A wire with nine sharp bends

A hard-walled strip of width 1 has mitred corners. Its centre line comes from infinity, turns 90° left at A, runs 2, turns 45° right at B, runs 1, turns 90° right at C, runs 4, turns 150° left at D, runs 3.5, turns 90° right at E, runs 1.5, turns 60° right at F, runs 1, turns 90° left at G, runs 1.5, turns 60° left at H, runs 3, turns 90° right at I, and goes on for ever. Bound the eigenvalues λₙ of −∇² below the continuum's edge π².

Bounds are rounded outwards (lower ones down, upper ones up), and the sector's radius is rounded down. Gaps and binding energies come from the printed numbers.

A 30° sector of radius 3.863 fits into the outer corner at D, out to the inner corner. The first zero of J₆ is below 9.937, so λ₁ ≤ (9.937/3.863)² ≤ 6.618, which is already below the edge.

Let the two leads start 1/4 beyond the first and last inner corners. Cut each lead off. A hard wall at the cut raises the levels. A Robin wall with the coefficient κ = √(t − ε), where t is that lead's threshold, can only lower any level that lies below the energy ε. With ε at the edge, finite elements (Lehmann–Goerisch from below, Ritz from above) bracket the count:

lead kept, in widths | Robin levels ≥ | hard levels ≤ | count | time
0 | 5.827, 8.673, 8.707, 8.777, 9.181, 9.458, 10.40 | 5.828, 8.760, 9.051, 9.443, 10.03 | 4 to 6 | 1.5 s
1/2 | 5.827, 8.754, 8.869, 8.984, 9.240, 9.460, 10.39 | 5.828, 8.759, 9.011, 9.392, 9.560, 9.659, 10.46 | 6 | 1.2 s
3/2 | 5.827, 8.755, 8.942, 9.126, 9.316, 9.465, 10.36 | 5.828, 8.758, 8.966, 9.208, 9.400, 9.477, 10.43 | 6 | 1.4 s

Putting ε at each level gives the lower bounds below, and trial tails that decay at the rate κ give the upper ones. Binding is the edge minus the upper bound.

n | κ | lower | upper | binding/edge | gap/binding
1 | 2.01 | 5.82757 | 5.82770 | 41.0% | 0.0032%
2 | 1.054 | 8.75705 | 8.75735 | 11.3% | 0.027%
3 | 0.9559 | 8.95483 | 8.95538 | 9.26% | 0.060%
4 | 0.8392 | 9.1637 | 9.1649 | 7.14% | 0.17%
5 | 0.7184 | 9.3519 | 9.3532 | 5.23% | 0.25%
6 | 0.6316 | 9.46972 | 9.47039 | 4.04% | 0.17%

So exactly six levels lie below the edge. By the same method, a lone bend has its lowest level in [9.8208, 9.8210] at 45°, [9.7195, 9.7199] at 60°, [9.1690, 9.1702] at 90° and [5.8233, 5.8309] at 150°. So by the upper bounds λ₁ binds 1.00 times as strongly as the sharpest bend alone. The table gives the trial probabilities (uncertified).

n | AB | BC | CD | DE | EF | FG | GH | HI | both ends
1 | <0.1% | <0.1% | 50.0% | 50.0% | <0.1% | <0.1% | <0.1% | <0.1% | <0.1%
2 | <0.1% | <0.1% | 0.2% | 11.8% | 27.8% | 29.2% | 26.5% | 4.3% | 0.2%
3 | 32.0% | 26.7% | 25.2% | 0.2% | <0.1% | <0.1% | <0.1% | <0.1% | 15.9%
4 | <0.1% | <0.1% | <0.1% | 1.8% | 1.9% | 0.2% | 0.5% | 48.3% | 47.3%
5 | 23.5% | 14.2% | 22.8% | 0.5% | <0.1% | <0.1% | <0.1% | <0.1% | 39.0%
6 | 0.1% | 0.1% | 1.7% | 35.8% | 21.4% | 7.3% | 22.0% | 7.9% | 3.7%